Supersymmetric fermions on a graph of seven sites and ten bonds

Spinless fermions may not occupy both ends of a bond, and the bonds are 1–2, 2–3, 2–4, 2–5, 3–5, 4–5, 4–6, 4–7, 5–7, 6–7. Pᵢ projects on the states with all neighbours of i empty, and H = Σᵢ λᵢ²Pᵢ + Σ λᵢλⱼ(Pᵢc†ᵢcⱼPⱼ + h.c.), the second sum over bonds. Find the lowest eigenvalue E₀, and the particle numbers N at which it occurs, for
  (a) λ = (1, 1, 1, 1, 1, 1, 1)
  (b) λ = (1, 2, 1, 1, 2, 1, 1)
  (c) λ = (1, 1, 1, 2, 1, 1, 2)
  (d) λ = (1, 1, 1, 1, 2, 2, 1)

(a) Q = Σ λᵢcᵢPᵢ has Q² = 0 and QQ† + Q†Q = H. So H ≥ 0, and Q pairs every state of positive energy with one of the other parity. Counting configurations by N gives Witten's index 1 − 7 + 11 − 4 = 1, so E₀ = 0. With kets listing the occupied sites, created in ascending order, Q|i⟩ = λᵢ|∅⟩ and
  Q|13⟩ = −|1⟩ + |3⟩; Q|14⟩ = −|1⟩ + |4⟩; Q|15⟩ = −|1⟩ + |5⟩; Q|16⟩ = −|1⟩ + |6⟩; Q|17⟩ = −|1⟩ + |7⟩; Q|26⟩ = −|2⟩ + |6⟩; Q|27⟩ = −|2⟩ + |7⟩; Q|34⟩ = −|3⟩ + |4⟩; Q|36⟩ = −|3⟩ + |6⟩; Q|37⟩ = −|3⟩ + |7⟩; Q|56⟩ = −|5⟩ + |6⟩
  Q|134⟩ = |13⟩ − |14⟩ + |34⟩; Q|136⟩ = |13⟩ − |16⟩ + |36⟩; Q|137⟩ = |13⟩ − |17⟩ + |37⟩; Q|156⟩ = |15⟩ − |16⟩ + |56⟩
On N = 1 to 3, Q has the ranks 1, 6, 4, whatever the λ, as rescaling each ket by the product of its λᵢ shows. A sector has as many zero-energy states as configurations, minus the ranks of Q into it and out of it. At N = 2 the number of zero-energy states is 11 − 6 − 4 = 1, namely −2|13⟩ − |14⟩ + 10|15⟩ + 20|16⟩ − 27|17⟩ − 52|26⟩ + 52|27⟩ + |34⟩ + 22|36⟩ − 25|37⟩ + 10|56⟩. On that state Q gives the coefficients 2 + 1 − 10 − 20 + 27 on |1⟩, 52 − 52 on |2⟩, −2 − 1 − 22 + 25 on |3⟩, −1 + 1 on |4⟩, 10 − 10 on |5⟩, 20 − 52 + 22 + 10 on |6⟩, −27 + 52 − 25 on |7⟩, and Q† gives −2 + 1 + 1 on |134⟩, −2 − 20 + 22 on |136⟩, −2 + 27 − 25 on |137⟩, 10 − 20 + 10 on |156⟩. All these sums vanish. So E₀ = 0, and it occurs only at N = 2.

(b) Now
  Q|13⟩ = −|1⟩ + |3⟩; Q|14⟩ = −|1⟩ + |4⟩; Q|15⟩ = −2|1⟩ + |5⟩; Q|16⟩ = −|1⟩ + |6⟩; Q|17⟩ = −|1⟩ + |7⟩; Q|26⟩ = −|2⟩ + 2|6⟩; Q|27⟩ = −|2⟩ + 2|7⟩; Q|34⟩ = −|3⟩ + |4⟩; Q|36⟩ = −|3⟩ + |6⟩; Q|37⟩ = −|3⟩ + |7⟩; Q|56⟩ = −|5⟩ + 2|6⟩
  Q|134⟩ = |13⟩ − |14⟩ + |34⟩; Q|136⟩ = |13⟩ − |16⟩ + |36⟩; Q|137⟩ = |13⟩ − |17⟩ + |37⟩; Q|156⟩ = |15⟩ − 2|16⟩ + |56⟩
On N = 1 to 3, Q has the ranks 1, 6, 4. At N = 2 the number of zero-energy states is 11 − 6 − 4 = 1, namely −2|13⟩ − |14⟩ + 5|15⟩ + 5|16⟩ − 12|17⟩ − 11|26⟩ + 11|27⟩ + |34⟩ + 7|36⟩ − 10|37⟩ + 5|56⟩. On that state Q gives the coefficients 2 + 1 − 10 − 5 + 12 on |1⟩, 11 − 11 on |2⟩, −2 − 1 − 7 + 10 on |3⟩, −1 + 1 on |4⟩, 5 − 5 on |5⟩, 5 − 22 + 7 + 10 on |6⟩, −12 + 22 − 10 on |7⟩, and Q† gives −2 + 1 + 1 on |134⟩, −2 − 5 + 7 on |136⟩, −2 + 12 − 10 on |137⟩, 5 − 10 + 5 on |156⟩. All these sums vanish. So E₀ = 0, and it occurs only at N = 2.

(c) Now
  Q|13⟩ = −|1⟩ + |3⟩; Q|14⟩ = −2|1⟩ + |4⟩; Q|15⟩ = −|1⟩ + |5⟩; Q|16⟩ = −|1⟩ + |6⟩; Q|17⟩ = −2|1⟩ + |7⟩; Q|26⟩ = −|2⟩ + |6⟩; Q|27⟩ = −2|2⟩ + |7⟩; Q|34⟩ = −2|3⟩ + |4⟩; Q|36⟩ = −|3⟩ + |6⟩; Q|37⟩ = −2|3⟩ + |7⟩; Q|56⟩ = −|5⟩ + |6⟩
  Q|134⟩ = 2|13⟩ − |14⟩ + |34⟩; Q|136⟩ = |13⟩ − |16⟩ + |36⟩; Q|137⟩ = 2|13⟩ − |17⟩ + |37⟩; Q|156⟩ = |15⟩ − |16⟩ + |56⟩
On N = 1 to 3, Q has the ranks 1, 6, 4. At N = 2 the number of zero-energy states is 11 − 6 − 4 = 1, namely −|13⟩ − |14⟩ + 11|15⟩ + 22|16⟩ − 15|17⟩ − 56|26⟩ + 28|27⟩ + |34⟩ + 23|36⟩ − 13|37⟩ + 11|56⟩. On that state Q gives the coefficients 1 + 2 − 11 − 22 + 30 on |1⟩, 56 − 56 on |2⟩, −1 − 2 − 23 + 26 on |3⟩, −1 + 1 on |4⟩, 11 − 11 on |5⟩, 22 − 56 + 23 + 11 on |6⟩, −15 + 28 − 13 on |7⟩, and Q† gives −2 + 1 + 1 on |134⟩, −1 − 22 + 23 on |136⟩, −2 + 15 − 13 on |137⟩, 11 − 22 + 11 on |156⟩. All these sums vanish. So E₀ = 0, and it occurs only at N = 2.

(d) Now
  Q|13⟩ = −|1⟩ + |3⟩; Q|14⟩ = −|1⟩ + |4⟩; Q|15⟩ = −2|1⟩ + |5⟩; Q|16⟩ = −2|1⟩ + |6⟩; Q|17⟩ = −|1⟩ + |7⟩; Q|26⟩ = −2|2⟩ + |6⟩; Q|27⟩ = −|2⟩ + |7⟩; Q|34⟩ = −|3⟩ + |4⟩; Q|36⟩ = −2|3⟩ + |6⟩; Q|37⟩ = −|3⟩ + |7⟩; Q|56⟩ = −2|5⟩ + 2|6⟩
  Q|134⟩ = |13⟩ − |14⟩ + |34⟩; Q|136⟩ = 2|13⟩ − |16⟩ + |36⟩; Q|137⟩ = |13⟩ − |17⟩ + |37⟩; Q|156⟩ = 2|15⟩ − 2|16⟩ + |56⟩
On N = 1 to 3, Q has the ranks 1, 6, 4. At N = 2 the number of zero-energy states is 11 − 6 − 4 = 1, namely −2|13⟩ − |14⟩ + 8|15⟩ + 10|16⟩ − 33|17⟩ − 32|26⟩ + 64|27⟩ + |34⟩ + 14|36⟩ − 31|37⟩ + 4|56⟩. On that state Q gives the coefficients 2 + 1 − 16 − 20 + 33 on |1⟩, 64 − 64 on |2⟩, −2 − 1 − 28 + 31 on |3⟩, −1 + 1 on |4⟩, 8 − 8 on |5⟩, 10 − 32 + 14 + 8 on |6⟩, −33 + 64 − 31 on |7⟩, and Q† gives −2 + 1 + 1 on |134⟩, −4 − 10 + 14 on |136⟩, −2 + 33 − 31 on |137⟩, 16 − 20 + 4 on |156⟩. All these sums vanish. So E₀ = 0, and it occurs only at N = 2.